24 + 8 unequal charges on the sphere S³ with the Yukawa repulsion exp(−2r)/r

32 classical particles lie on the unit sphere in ℝ⁴: 24 of kind A with charge q = 1 and 8 of kind B with charge q = 10. A pair at chord distance r has the energy qq′ times exp(−2r)/r. Enclose the lowest total energy E₀.

Bounds are rounded outwards (lower ones down, upper ones up). Unless stated otherwise, gaps come from the printed bounds, and shares of the gap are rounded so that they add up.

Write exp(−2r)/r as f(t), with t = x·y = 1 − r²/2. The zonal polynomials of S³ are P₁ = t, P₂ = (4t² − 1)/3, P₃ = 2t³ − t, P₄ = (16t⁴ − 12t² + 1)/5, … By the addition theorem, Σ_ij z_i z_j P_k(t_ij) ≥ 0 for any weights z.

First take z = q. Then any h = Σ c_k P_k ≤ f with c₁, c₂, … ≥ 0 gives E₀ ≥ [10816c₀ − 824h(1)]/2, as Σq = 104 and Σq² = 824. That is the Delsarte–Yudin problem for M = 1352/103 ≈ 13.126 equal particles. If their low multipoles vanished, a particle's partners would have Σ t^j = M⟨t^j⟩ − 1, with the uniform average ⟨t^j⟩, that is −1, 2.2816, −1, 0.6408, … The best h of degree m touches f at the nodes t of their Gauss or Radau rule, with weights w, and proves 412 Σ w f. The table uses the unrounded t and w.
m | t (w) | f(t) | lower bound
1 | −0.082 (12.13) | 0.03583 | 179.0
2 | −1 (2.15), 0.115 (9.98) | 0.009158, 0.05255 | 224.1
3 | −0.623 (4.65), 0.253 (7.48) | 0.01513, 0.07104 | 247.8

A single h touches f at the same t for all pairs, whatever their charges. Instead give pairs of the kinds a and b their own h_ab = c_ab + Σ G_k[a, b] P_k ≤ f. If the matrices G_k are positive semidefinite, each multipole term T_k = ½ Σ_ij q_i q_j G_k[a_i, a_j] P_k(t_ij) is nonnegative, and E is a constant plus Σ_pairs qq′(f − h_ab) + Σ T_k. A certificate of degree 4, checked in interval arithmetic, is
h_AA = 0.08415 + 0.205 P₁ + 0.2188 P₂ + 0.1924 P₃ + 0.1036 P₄
h_AB = 0.07923 + 0.1522 P₁ + 0.132 P₂ + 0.0746 P₃ + 0.0188 P₄
h_BB = 0.06735 + 0.113 P₁ + 0.0797 P₂ + 0.029 P₃ + 0.0035 P₄
The G_k pass an exact positivity test, with determinants 1.6×10⁻⁷, 1.4×10⁻⁵, 1.4×10⁻⁵, 9.2×10⁻⁶. The constant is qq′c_ab for each pair, less ½q² Σ_k G_k[a, a] for each particle:
E₀ ≥ 276 × 0.08415 + 1920 × 0.07923 + 2800 × 0.06735 − 12 × 0.7198 − 400 × 0.2252 = 265.2094.

Semidefinite programs give the best certificates. The middle columns are the dual optimum's nearest shell with at least 0.05 partners, as t (partners), and are uncertified.
degree | A around A | A around B | B around B | lower bound | seconds
1 | 0.053 (23) | −0.035 (24) | −0.128 (7) | 180.3 | 0.07
2 | 0.325 (20.13) | 0.19 (18.68) | 0.036 (6.01) | 227.9 | 0.1
4 | 0.679 (10.08) | 0.392 (11.91) | 0.119 (5.14) | 265.36 | 0.2
5 | 0.726 (7.26) | 0.422 (11.73) | 0.106 (5.19) | 268.61 | 0.2
7 | 0.771 (4.38) | 0.471 (10.74) | 0.116 (4.69) | 272.67 | 0.3
12 | 0.77 (4.01) | 0.479 (10.77) | 0.114 (4.59) | 272.894 | 0.6
20 | 0.77 (4.01) | 0.479 (10.77) | 0.114 (4.59) | 272.894 | 1.0

The best of 800 numerical descents has its nearest pairs in these ranges (up to four in a row).
pairs | t (partners) | energy of all such pairs
A around A | 0.83 to −0.64 (20.75), −0.71 to −0.92 (2.17), −1 (0.08) | 27.804
A around B | 0.54 to 0.37 (10.25), 0.24 to 0.2 (0.38), 0.11 (0.25), 0.04 to −0.86 (13.13) | 134.323
B around B | 0.17 to 0.04 (4.5), −0.29 (0.25), −0.37 (0.5), −0.44 to −0.46 (0.75) | 111.749
So 272.894 ≤ E₀ ≤ 273.876. Relative to the upper bound, the gap is 9.5% with a single h of degree 3, and with matrices 34% at degree 1, 17% at 2, 3.1% at 4, 1.9% at 5, 0.44% at 7, 0.36% at 12 and 0.36% at 20.

From unrounded values, the last gap comes from f − h on AB pairs (24%), T₈ (16%), f − h on AA pairs (16%), T₇ (10%) and other terms, each no larger (34% in all). In the degree-20 certificate, the top eigenvectors of G₁, G₂, …, times the charges, weight a B 6.84, 5.22, 3.29, 1.32, −0.4, −1.54, −1.83, −0.95 times as much as an A, against the charge ratio 10.